Testing second-order perturbation theory for a quadratic-plus-quartic potential on the line

(a) A particle on the line has H = −d²/dx² + V with V = x⁴/5 + 9x²/10 (ħ²/2m = 1). E₀ is its lowest energy. Let C be the energy through second order in P = x⁴/5 − x²/10. First order is too high and the second-order term is negative, which suggests E₀ ≥ C. Prove or refute this.
(b) As in (a), with V = x⁴/2 + 9x²/10 and P = x⁴/2 − x²/10.
(c) As in (a), with V = x⁴ + 9x²/10 and P = x⁴ − x²/10.

Bounds are rounded outwards (lower ones down, upper ones up), and in the proof C is rounded towards E₀. Gaps and percentages come from the rounded numbers as printed.

(a) The ground state has no node, so work among even states. By symmetry all formulas are written for x > 0.

Without P the state is φ = e^(−x²/2), at energy 1. Averaging over the normalized φ², ⟨xⁿ⁺²⟩/⟨xⁿ⟩ = (n + 1)/2, so ⟨x²⟩ = 1/2, ⟨x⁴⟩ = 3/4, ⟨x⁶⟩ = 15/8 and ⟨x⁸⟩ = 105/16. Then the first order is ⟨x⁴/5 − x²/10⟩ = 3/20 − 1/20 = 1/10. The correction gφ solves −g″ + 2xg′ = −x⁴/5 + x²/10 + 1/10, and matching powers gives g = −x⁴/40 − x²/20. The second order is
  ⟨g(P − 1/10)⟩ = ⟨−x⁸/200 − 3x⁶/400 + 3x⁴/400 + x²/200⟩ = −21/640 − 9/640 + 9/1600 + 1/400 = −31/800
so C = 1 + 1/10 − 31/800 = 849/800 < 1.0613.

Let E₁ be the next level in this sector. The harmonic potential V₀ = 16x²/9 has levels eₙ = (4/3)(4n + 1). Since
  V − V₀ + 1 = x⁴/5 − 79x²/90 + 1 = (1/5)(x² − 79/36)² + 239/6480 ≥ 0
min–max gives E₁ ≥ 20/3 − 1 = 17/3. If E₁ ≥ ρ, then (H − E₀)(H − ρ) ≥ 0, so a state of mean energy η < ρ and variance σ² gives Temple's bounds η − σ²/(ρ − η) ≤ E₀ ≤ η.

For ψ = φ = e^(−3x²/5), (H − 6/5)ψ = (x⁴/5 − 27x²/50)φ. Averaging over the normalized φ², ⟨xⁿ⁺²⟩/⟨xⁿ⟩ = 5(n + 1)/12, so ⟨x²⟩ = 5/12, ⟨x⁴⟩ = 25/48, ⟨x⁶⟩ = 625/576 and ⟨x⁸⟩ = 21875/6912. Then
  (ψ, (H − 6/5)ψ) = ⟨x⁴/5 − 27x²/50⟩ = 5/48 − 9/40 = −29/240
  ‖(H − 6/5)ψ‖² = ⟨x⁸/25 − 27x⁶/125 + 729x⁴/2500⟩ = 875/6912 − 15/64 + 243/1600 = 7619/172800
so η = 6/5 − 29/240 = 259/240 and σ² = 7619/172800 − (29/240)² = 637/21600. Thus E₀ ≥ 259/240 − (637/21600)/(17/3 − 259/240) > 1.0727. That exceeds C, so the claim is true here.

So 1.0727 ≤ E₀ ≤ 1.0792, a gap of 0.60% of the zero-point energy. Numerically (uncertified) E₀ ≈ 1.07641. On the same scale the lower bound misses it by 0.34%, and the upper by 0.26%. C = 1.06125 lies below the numerical E₀ by 1.4% of that scale.

(b) Without P the state is φ = e^(−x²/2), at energy 1. Averaging over the normalized φ², ⟨xⁿ⁺²⟩/⟨xⁿ⟩ = (n + 1)/2, so ⟨x²⟩ = 1/2, ⟨x⁴⟩ = 3/4, ⟨x⁶⟩ = 15/8 and ⟨x⁸⟩ = 105/16. Then the first order is ⟨x⁴/2 − x²/10⟩ = 3/8 − 1/20 = 13/40. The correction gφ solves −g″ + 2xg′ = −x⁴/2 + x²/10 + 13/40, and matching powers gives g = −x⁴/16 − 13x²/80. The second order is
  ⟨g(P − 13/40)⟩ = ⟨−x⁸/32 − 3x⁶/40 + 117x⁴/3200 + 169x²/3200⟩ = −105/512 − 9/64 + 351/12800 + 169/6400 = −467/1600
so C = 1 + 13/40 − 467/1600 = 1653/1600 < 1.0332.

For real W(x), integrating ‖ψ′ + Wψ‖² by parts gives H = A†A + U, with A = d/dx + W and U = V + W′ − W² (W(0) = 0 leaves no boundary term). As A†A ≥ 0, E₀ ≥ inf U, and a number lies under U if the difference can be written with no negative term. With W = ax, U = x⁴/2 + (9/10 − a²)x² + a, and inf U is largest near a = 1.15. For W = 6x/5,
  W′ = 6/5 and W² = 36x²/25
  U = x⁴/2 − 27x²/50 + 6/5
  U − 21/20 = x⁴/2 − 27x²/50 + 3/20 = (1/2)(x² − 27/50)² + 21/5000 ≥ 0
so E₀ ≥ 21/20 = 1.05. That exceeds C, so the claim is true here.

Upper bound. The mean energy of any trial state is at least E₀. The state ψ = e^(−ax²/2) has ⟨xⁿ⁺²⟩/⟨xⁿ⟩ = (n + 1)/(2a), and kinetic energy a/2. So ⟨H⟩ = a/2 + 3/(8a²) + 9/(20a), which has a minimum near a = 1.40, and a = 4/3 gives E₀ ≤ 2/3 + 27/128 + 27/80 = 2333/1920 < 1.2152.

A more flexible state does better. Take ψ = (1 + 2x²/5)φ with φ = e^(−x²), so that ψ′/φ = −4x³/5 − 6x/5. Averaging over the normalized φ², ⟨xⁿ⁺²⟩/⟨xⁿ⟩ = (n + 1)/4, so ⟨x²⟩ = 1/4, ⟨x⁴⟩ = 3/16, ⟨x⁶⟩ = 15/64 and ⟨x⁸⟩ = 105/256. Then
  norm = ⟨4x⁴/25 + 4x²/5 + 1⟩ = 3/100 + 1/5 + 1 = 123/100
  kinetic = ⟨16x⁶/25 + 48x⁴/25 + 36x²/25⟩ = 3/20 + 9/25 + 9/25 = 87/100
  potential = ⟨2x⁸/25 + 68x⁶/125 + 61x⁴/50 + 9x²/10⟩ = 21/640 + 51/400 + 183/800 + 9/40 = 393/640
and E₀ ≤ (87/100 + 393/640)/(123/100) = 1583/1312 < 1.2066.

So 1.0500 ≤ E₀ ≤ 1.2066, a gap of 13% of the zero-point energy. Numerically (uncertified) E₀ ≈ 1.20599. On the same scale the lower bound misses it by 13%, and the upper bounds 1.2152 and 1.2066 by 0.76% and 0.051%. C ≈ 1.03313 lies below the numerical E₀ by 14% of that scale.

(c) Without P the state is φ = e^(−x²/2), at energy 1. Averaging over the normalized φ², ⟨xⁿ⁺²⟩/⟨xⁿ⟩ = (n + 1)/2, so ⟨x²⟩ = 1/2, ⟨x⁴⟩ = 3/4, ⟨x⁶⟩ = 15/8 and ⟨x⁸⟩ = 105/16. Then the first order is ⟨x⁴ − x²/10⟩ = 3/4 − 1/20 = 7/10. The correction gφ solves −g″ + 2xg′ = −x⁴ + x²/10 + 7/10, and matching powers gives g = −x⁴/8 − 7x²/20. The second order is
  ⟨g(P − 7/10)⟩ = ⟨−x⁸/8 − 27x⁶/80 + 49x⁴/400 + 49x²/200⟩ = −105/128 − 81/128 + 147/1600 + 49/400 = −991/800
so C = 1 + 7/10 − 991/800 = 369/800 < 0.462.

With W = ax, U = x⁴ + (9/10 − a²)x² + a, and inf U is largest near a = 1.29. For W = 3x/2,
  W′ = 3/2 and W² = 9x²/4
  U = x⁴ − 27x²/20 + 3/2
  U − 1 = x⁴ − 27x²/20 + 1/2 = (x² − 27/40)² + 71/1600 ≥ 0
so E₀ ≥ 1. That exceeds C, so the claim is true here.

Upper bound. The state ψ = e^(−ax²/2) has ⟨xⁿ⁺²⟩/⟨xⁿ⟩ = (n + 1)/(2a), and kinetic energy a/2. So ⟨H⟩ = a/2 + 3/(4a²) + 9/(20a), which has a minimum near a = 1.65, and a = 5/3 gives E₀ ≤ 5/6 + 27/100 + 27/100 = 103/75 < 1.374.

So 1.000 ≤ E₀ ≤ 1.374, a gap of 27% of the zero-point energy. Numerically (uncertified) E₀ ≈ 1.3615. On the same scale the lower bound misses it by 27%, and the upper by 0.92%. C ≈ 0.4613 lies below the numerical E₀ by 66% of that scale.